Weighted cluster bounds for the Hubbard model on a chain with four-rings and four sites per cell at n = 1

Spin-½ electrons move on an infinite one-dimensional lattice with sites A, B, C and D in each cell. Each cell's bonds, with the far end's cell offset in brackets, are of four types:
  α: A–D
  β: B–D, C–D
  γ: A–A(1)
  δ: D–D(1)
Coordination numbers are 3 for A, 1 for B and C, and 5 for D.

  H = −Σ_bonds t T_ij + Σ_sites (U/2) q_i²,

with T_ij = Σ_σ (c†_iσ c_jσ + h.c.) and q_i = n_i − 1. Here t = 1 and U = 12. There is n = 1 electron per site, and e is the ground-state energy per site. How well do clusters of 2 to 8 sites, and stars, bound e from below?

Bounds are rounded outwards (lower ones down, upper ones up), and levels are rounded down unless marked “about”. Unless stated otherwise, gaps and percentages come from the printed numbers.

Single bonds. Sharing each site's terms equally among its bonds writes H as a sum of two-site operators h.
  α, 1 per cell (1 = A, 2 = D): h = −T_12 + 2 q_1² + 1.2 q_2². With N = 0 to 4 electrons the lowest levels are 3.2, 1.6 − 0.2√29 ≥ 0.5229, 1.6 − 0.4√41 ≥ −0.9613, 1.6 − 0.2√29 ≥ 0.5229 and 3.2.
  β, 2 per cell (1 = B, 2 = D): h = −T_12 + 6 q_1² + 1.2 q_2². The levels are 7.2, 1, 3.6 − 0.4√106 ≥ −0.5183, 1 and 7.2.
  γ, 1 per cell (1 = A, 2 = A): h = −T_12 + 2(q_1² + q_2²). The levels are 4, 1, 2 − 2√2 ≥ −0.8285, 1 and 4.
  δ, 1 per cell (1 = D, 2 = D): h = −T_12 + 1.2(q_1² + q_2²). The levels are 2.4, 0.2, 1.2 − 0.4√34 ≥ −1.1324, 0.2 and 2.4.
The minima add, so e ≥ [−0.9613 + 2 × (−0.5183) − 0.8285 − 1.1324]/4 = −0.9897.

Stars. Give each site its own terms and half of each of its bonds. Its neighbours then enter through a single orbital 2, with hopping ½√(Σt²).
  A: Σt² = 3 × 1², so h = −√0.75 T_12 + 6 q_1², with lowest levels 6, 3 − 0.5√39 ≥ −0.1225, 3 − 2√3 ≥ −0.4642, 3 − 0.5√39 ≥ −0.1225 and 6 for N = 0 to 4.
  B and C: Σt² = 1², so h = −0.5 T_12 + 6 q_1², with lowest levels 6, 3 − 0.5√37 ≥ −0.0414, 3 − √10 ≥ −0.1623, 3 − 0.5√37 ≥ −0.0414 and 6 for N = 0 to 4.
  D: Σt² = 5 × 1², so h = −√1.25 T_12 + 6 q_1², with lowest levels 6, 3 − 0.5√41 ≥ −0.2016, 3 − √14 ≥ −0.7417, 3 − 0.5√41 ≥ −0.2016 and 6 for N = 0 to 4.
So e ≥ [−0.4642 + 2 × (−0.1623) − 0.7417]/4 ≥ −0.3827.

Upper bounds come from trial states. Uncorrelated sites, filled at random so as to minimize just the on-site terms, have energy 0. A Hartree–Fock state in a doubled cell (local spins up to 0.49, hardly any net spin) gives e ≤ −0.2035. Matrix-product states of bond dimension 16, 40 and 100 give e ≤ −0.2367, −0.2406 and −0.2413. A gap is the distance from a lower bound to −0.2413, relative to the energy 0.2413 gained over the uncorrelated sites.

Anderson's clusters. Averaging a ground state over the lattice's symmetries keeps its energy and gives equivalent terms equal means. The equivalent sites are B ~ C. So if a cluster operator h has the same total coefficient, for each type of term, as one cell of H, then 4e = ⟨h⟩, which is at least the lowest level λ of h over all sectors of particle number and Sᶻ. Particle–hole symmetry makes a chemical potential unnecessary. A cluster's means refer to the lowest state of h, or to a mixture if there are several. Several clusters (I, II, …) may share h, and then their λ add. In equal sharing, each of them counts once for every symmetric copy that it has per cell. The table gives the lower bound on e when each total is shared equally, and when the shares are optimized. Sites are named by position, so B1 is site B of cell 1.
row | sites | shape | bonds | largest sector | equal weights | optimized | gap | seconds
(a) | A0 B0 D0; A0 D0 A1; A0 D0 D1 | path; path; path | 1α 1β; 1α 1γ; 1α 1δ | 9 | −0.8010 | −0.6424 | 166% | 0.2
(b) | A0 B0 D0; B0 D0 D1; A0 A1 A2 | path; path; path | 1α 1β; 1β 1δ; 2γ | 9 | −0.6370 | −0.5928 | 146% | 0.1
(c) | A0 D0 A1 D1; A0 B0 C0 D0 | 4-ring; star | 2α 1γ 1δ; 1α 2β | 36 | −0.6044 | −0.5364 | 122% | 0.1
(d) | A0 B0 D0 A1; B0 C0 D0 D1 | path; star | 1α 1β 1γ; 2β 1δ | 36 | −0.5961 | −0.4792 | 99% | 0.2
(e) | A0 B0 D0 A1 D1 | 4-ring, one dangling site | 2α 1β 1γ 1δ | 100 | −0.4772 | −0.4461 | 85% | 0.1
(f) | A0 B0 C0 D0 A1 D1 | 4-ring, two dangling sites | 2α 2β 1γ 1δ | 400 | −0.4116 | −0.3876 | 61% | 0.2
(g) | A0 D0 A1 B1 D1 A2 | 4-ring, two dangling sites | 2α 1β 2γ 1δ | 400 | −0.4449 | −0.3779 | 57% | 0.4
(h) | A0 D0 A1 B1 D1 A2 D2 | two 4-rings, one dangling site | 3α 1β 2γ 2δ | 1225 | −0.4266 | −0.3365 | 39% | 1
(i) | A0 D0 A1 B1 C1 D1 D2 | 4-ring, three dangling sites | 2α 2β 1γ 2δ | 1225 | −0.4001 | −0.3364 | 39% | 0.9
(j) | A0 D0 A1 B1 C1 D1 A2 D2 | two 4-rings, two dangling sites | 3α 2β 2γ 2δ | 4900 | −0.3500 | −0.2661 | 10% | 4
With equal weights (h) loses to some smaller cluster. Optimized, (h) with 7 sites beats every equal-weight row.

Number the sites as listed, from 1. Row (a) has bonds α 13, β 23 in I, α 12, γ 13 in II and α 12, δ 23 in III. Its optimized weights round to
  h on I = −0.17 T_13 − 2 T_23 + 12 q_2² + 0.29 q_3².
  h on II = −0.42 T_12 − T_13 + 4.59 q_1² + 1.42 q_3² − 0.01 q_2².
  h on III = −0.41 T_12 − T_23 − 0.01 q_1² + 4.33 q_2² + 1.39 q_3².
With 0, 1, 2, … electrons the lowest levels are about 12.29, −0.04, −1.212, −1.213, −1.212, −0.04, 12.29 on I; 6.00, 1.09, −0.667, −0.665, −0.667, 1.09, 6.00 on II; 5.71, 1.04, −0.693, −0.691, −0.693, 1.04, 5.71 on III. The proved minima give e ≥ [−1.2131 − 0.6672 − 0.6930]/4 ≥ −0.6434. A separate certificate, not shown, has less rounded coefficients, and its own minima over all particle numbers give −0.6424.

Row (f) has bonds α 14 56, β 24 34, γ 15, δ 46. Its optimized weights round to
  h = −0.65 T_14 − 0.35 T_56 − 2(T_24 + T_34)/2 − T_15 − T_46 + 2.6 q_1² + 3.4 q_5² + 12(q_2² + q_3²)/2 + 6.22 q_4² − 0.22 q_6².
The levels are about 24.00, 16.35, 10.06, 4.99, 0.94, −1.555, −1.550, −1.555, 0.94, 4.99, 10.06, 16.35, 24.00. The proved minimum gives e ≥ −1.5546/4 ≥ −0.3887. A separate certificate with less rounded coefficients gives −0.3876.

Row (g) has bonds α 12 35, β 45, γ 13 36, δ 25. Its optimized weights round to
  h = −0.03 T_12 − 0.97 T_35 − 2 T_45 − 0.51 T_13 − 0.49 T_36 − T_25 + 0.28 q_1² + 5.37 q_3² + 0.35 q_6² + 12 q_4² − 0.13 q_2² + 6.13 q_5².
The levels are about 24.00, 11.36, 4.31, −0.70, −1.26, −1.513, −1.511, −1.513, −1.26, −0.70, 4.31, 11.36, 24.00. The proved minimum gives e ≥ −1.5126/4 ≥ −0.3782. A separate certificate with less rounded coefficients gives −0.3779.

Row (j) has bonds α 12 36 78, β 46 56, γ 13 37, δ 26 68. In its certificate, h is the sum over rows of the coefficient times the average of the operators.
operators | equal share | mean at equal shares (uncertified) | optimized coefficient, rounded
T_ij on α bonds, total −1:
  T_12, T_78 | 2/3 | 0.41 | −0.09
  T_36 | 1/3 | 0.19 | −0.91
q_i² on A, total 6:
  q_1², q_7² | 2/3 | 0.06 | 0.82
  q_3² | 1/3 | 0.08 | 5.18
q_i² on D, total 6:
  q_2², q_8² | 2/3 | 0.04 | −0.01
  q_6² | 1/3 | 0.12 | 6.01
The terms that leave no choice add −2(T_46 + T_56)/2 − (T_13 + T_37)/2 − (T_26 + T_68)/2 + 12(q_4² + q_5²)/2.
The levels are about 24.00, 16.36, 9.96, 4.54, −0.01, −0.63, −1.00, −1.064, −1.064, −1.064, −1.00, −0.63, −0.01, 4.54, 9.96, 16.36, 24.00. The proved minimum gives e ≥ −1.0644/4 = −0.2661. Equal weights let ⟨T_12⟩ exceed ⟨T_36⟩ by 0.22, and the optimum brings both to about 0.31.

Reweighting (j) gains 0.0839, or 77% of its gap at equal weights. By the unrounded bounds of separate runs, reweighting only q_i² gives 39% of that gain and only T_ij gives 4%.

The gap 0.0248 of (j) splits among the terms of H by the difference of their uncertified means:
term | coefficient per site | mean in the bound | in the best trial state | part of the gap
T_ij on α bonds | −0.25 | 0.3120 | 0.3174 | −0.001
T_ij on β bonds | −0.5 | 0.4148 | 0.4274 | −0.006
T_ij on γ bonds | −0.25 | 0.5448 | 0.4004 | 0.036
T_ij on δ bonds | −0.25 | 0.4097 | 0.2926 | 0.029
q_i² on A | 1.5 | 0.0593 | 0.0452 | −0.021
q_i² on B and C | 3 | 0.0183 | 0.0181 | −0.001
q_i² on D | 1.5 | 0.0760 | 0.0686 | −0.011

Result: −0.2661 ≤ e ≤ −0.2413, a gap of 10%. The lower bound comes from row (j), as worked above. The best mean-field energy found, −0.2035, is too high by 0.0378 to 0.0626.